The best shape of cluster for the t–J model on the honeycomb lattice at n = 1/3

Spin-½ electrons move on an infinite two-dimensional lattice with sites A and B in each cell, and the operators c are projected so that no site is doubly occupied. Each cell's bonds, with the far end's cell offset in brackets, are A–B, B–A(1,0), B–A(0,1). Each site has three bonds.

  H = Σ_bonds [−t T_ij + J(S_i·S_j − (1/4) n_i n_j)],

with T_ij = Σ_σ (c†_iσ c_jσ + h.c.), n_i = n_i↑ + n_i↓ and S_i the spin at i. Here t = 1 and J = 0.4. There are n = 1/3 electrons per site, or 2/3 per cell, and e is the ground-state energy per site.

Which of these clusters of seven sites gives the highest lower bound on e? Sites are named by position, so B10 is site B of cell (1,0).
  (a) A00 B00 A01 B01 A10 A11 B11
  (b) A00 B00 A01 B01 B10 A11 A20
  (c) A01 B01 B10 A11 B11 A12 A20
  (d) A00 B00 A01 B01 A02 A10 A11
  (e) A01 B01 A02 B02 B10 A11 A12
  (f) A01 B01 A02 B02 B10 A11 B11
  (g) A00 B00 A01 B01 A10 B10 A11

Bounds are rounded outwards (lower ones down, upper ones up). Gaps come from the printed numbers.

Averaging a ground state over the lattice's symmetries keeps its energy and gives equivalent terms equal means. All sites are equivalent. So if a cluster operator h has the same total coefficient, for each type of term, as one cell of H − μ Σ n_i, then 2e − (2/3)μ = ⟨h⟩, which is at least the lowest level λ of h over all sectors of particle number and Sᶻ. Each bound has its own best μ, and a cluster's means refer to a mixture of the lowest states of h with the right density. A cell has three bonds, so with the sites numbered as listed, equal weights are:
cluster | bonds | shape | weight of a bond | of a site
(a) | 12 23 25 34 46 67 | tree | 1/2 | 2/7
(b) | 12 23 34 46 56 57 | path | 1/2 | 2/7
(c) | 12 24 34 37 45 56 | tree | 1/2 | 2/7
(d) | 12 23 26 34 45 47 | tree | 1/2 | 2/7
(e) | 12 23 26 34 47 56 | tree | 1/2 | 2/7
(f) | 12 23 26 34 56 67 | tree | 1/2 | 2/7
(g) | 12 23 25 34 47 56 67 | 6-ring, one dangling site | 3/7 | 2/7

Upper bounds come from trial states. Uncorrelated sites, filled at random, have energy −1/60. A Fermi sea with one fixed spin direction on each site (a net spin of 0.17 per site) gives e ≤ −0.6536. Separate strips holding 11/12 of the bonds, in matrix-product states of bond dimension 120, give e ≤ −0.6617. A gap is the distance from a lower bound to −0.6617, relative to the energy −1/60 + 0.6617 ≈ 0.6450 gained over the uncorrelated sites.

Each bound is at its best μ. N lists the particle numbers in one optimal mixture, with uncertified probabilities.
cluster | equal weights | optimized weights | gap | N | seconds
(a) | −0.9085 | −0.8501 | 29% | 2 (0.67), 3 (0.33) | 0.3
(b) | −0.8980 | −0.8663 | 32% | 2 (0.67), 3 (0.33) | 0.2
(c) | −0.8885 | −0.8367 | 27% | 2 (0.67), 3 (0.33) | 0.2
(d) | −0.9123 | −0.8391 | 28% | 2 (0.67), 3 (0.33) | 0.2
(e) | −0.9013 | −0.8432 | 28% | 2 (0.67), 3 (0.33) | 0.4
(f) | −0.9049 | −0.8295 | 26% | 2 (0.67), 3 (0.33) | 0.4
(g) | −0.8514 | −0.8285 | 26% | 2 (0.67), 3 (0.33) | 0.3

Cluster (g) is best either way. Here a cluster with more bonds always gives the better optimized bound. Reweighting helps (f) most, by 0.0754.

The weights of (b), at μ = −1.65, round to
  h = −0.47(T_12 + T_57)/2 − 1.05(T_23 + T_56)/2 − 1.48(T_34 + T_46)/2 + 0.43(S_1·S_2 + S_5·S_7)/2 + 0.49(S_2·S_3 + S_5·S_6)/2 + 0.28(S_3·S_4 + S_4·S_6)/2 + 0.08(n_1 n_2 + n_5 n_7)/2 − 0.06(n_2 n_3 + n_5 n_6)/2 − 0.32(n_3 n_4 + n_4 n_6)/2 + 0.19(n_1 + n_7)/2 + 0.83(n_2 + n_5)/2 + 1.43(n_3 + n_6)/2 + 0.85 n_4.
With 0, 1, 2, … electrons the lowest levels are about 0.00, −0.47, −0.634, −0.631, −0.49, −0.03, 0.88, 2.43. The proved minimum gives e ≥ [−0.6336 − 1.65 × 2/3]/2 = −0.8668. A separate certificate, not shown, has less rounded coefficients, and its own minimum over all particle numbers gives −0.8663.

For (g), at μ = −1.12, h is the sum over rows of the coefficient times the average of the operators.
operators | equal share | mean at equal shares (uncertified) | optimized coefficient, rounded
T_ij, total −3:
  T_12 | 1/7 | 0.52 | −0.42
  T_23, T_25 | 2/7 | 0.55 | −1.3
  T_34, T_56 | 2/7 | 0.55 | −0.8
  T_47, T_67 | 2/7 | 0.58 | −0.48
S_i·S_j, total 1.2:
  S_1·S_2 | 1/7 | −0.01 | 0.61
  S_2·S_3, S_2·S_5 | 2/7 | −0.04 | −0.36
  S_3·S_4, S_5·S_6 | 2/7 | −0.01 | 0.96
  S_4·S_7, S_6·S_7 | 2/7 | −0.03 | −0.01
n_i n_j, total −0.3:
  n_1 n_2 | 1/7 | 0.02 | 0.41
  n_2 n_3, n_2 n_5 | 2/7 | 0.07 | −0.51
  n_3 n_4, n_5 n_6 | 2/7 | 0.04 | 0.02
  n_4 n_7, n_6 n_7 | 2/7 | 0.05 | −0.22
n_i, total 2.24:
  n_1 | 1/7 | 0.20 | 0.04
  n_2 | 1/7 | 0.44 | 0.78
  n_3, n_5 | 2/7 | 0.32 | 0.8
  n_4, n_6 | 2/7 | 0.35 | 0.48
  n_7 | 1/7 | 0.35 | 0.14
The levels are about 0.00, −0.60, −0.911, −0.910, −0.864, −0.60, −0.22, 0.75. The proved minimum gives e ≥ [−0.9108 − 1.12 × 2/3]/2 ≥ −0.8288. A separate certificate with less rounded coefficients gives −0.8285. Equal weights let ⟨n_2⟩ exceed ⟨n_1⟩ by 0.24, and the optimum brings both to about 0.33.

The gap 0.1668 of (g) splits among the terms of H by the difference of their uncertified means:
term | coefficient per site | mean in the bound | in the best trial state | part of the gap
T_ij | −1.5 | 0.5372 | 0.4280 | 0.164
S_i·S_j | 0.6 | −0.0259 | −0.0165 | 0.006
n_i n_j | −0.15 | 0.0481 | 0.0661 | −0.003

Two shapes can share H, each adding its own λ. Pairing (g) with (f) gives −0.8277, and pairing it with (a), (b), (c), (d) or (e) gains nothing at this precision.

Result: −0.8277 ≤ e ≤ −0.6617, a gap of 26%. The lower bound comes from pairing (g) with (f), by a separate certificate that is not shown. The best mean-field energy found, −0.6536, is too high by 0.0081 to 0.1741.

With J set to zero, the optimized bounds become (a) −0.8320, (b) −0.8489, (c) −0.8152, (d) −0.8160, (e) −0.8230, (f) −0.8066 and (g) −0.8104, so now (f) is best.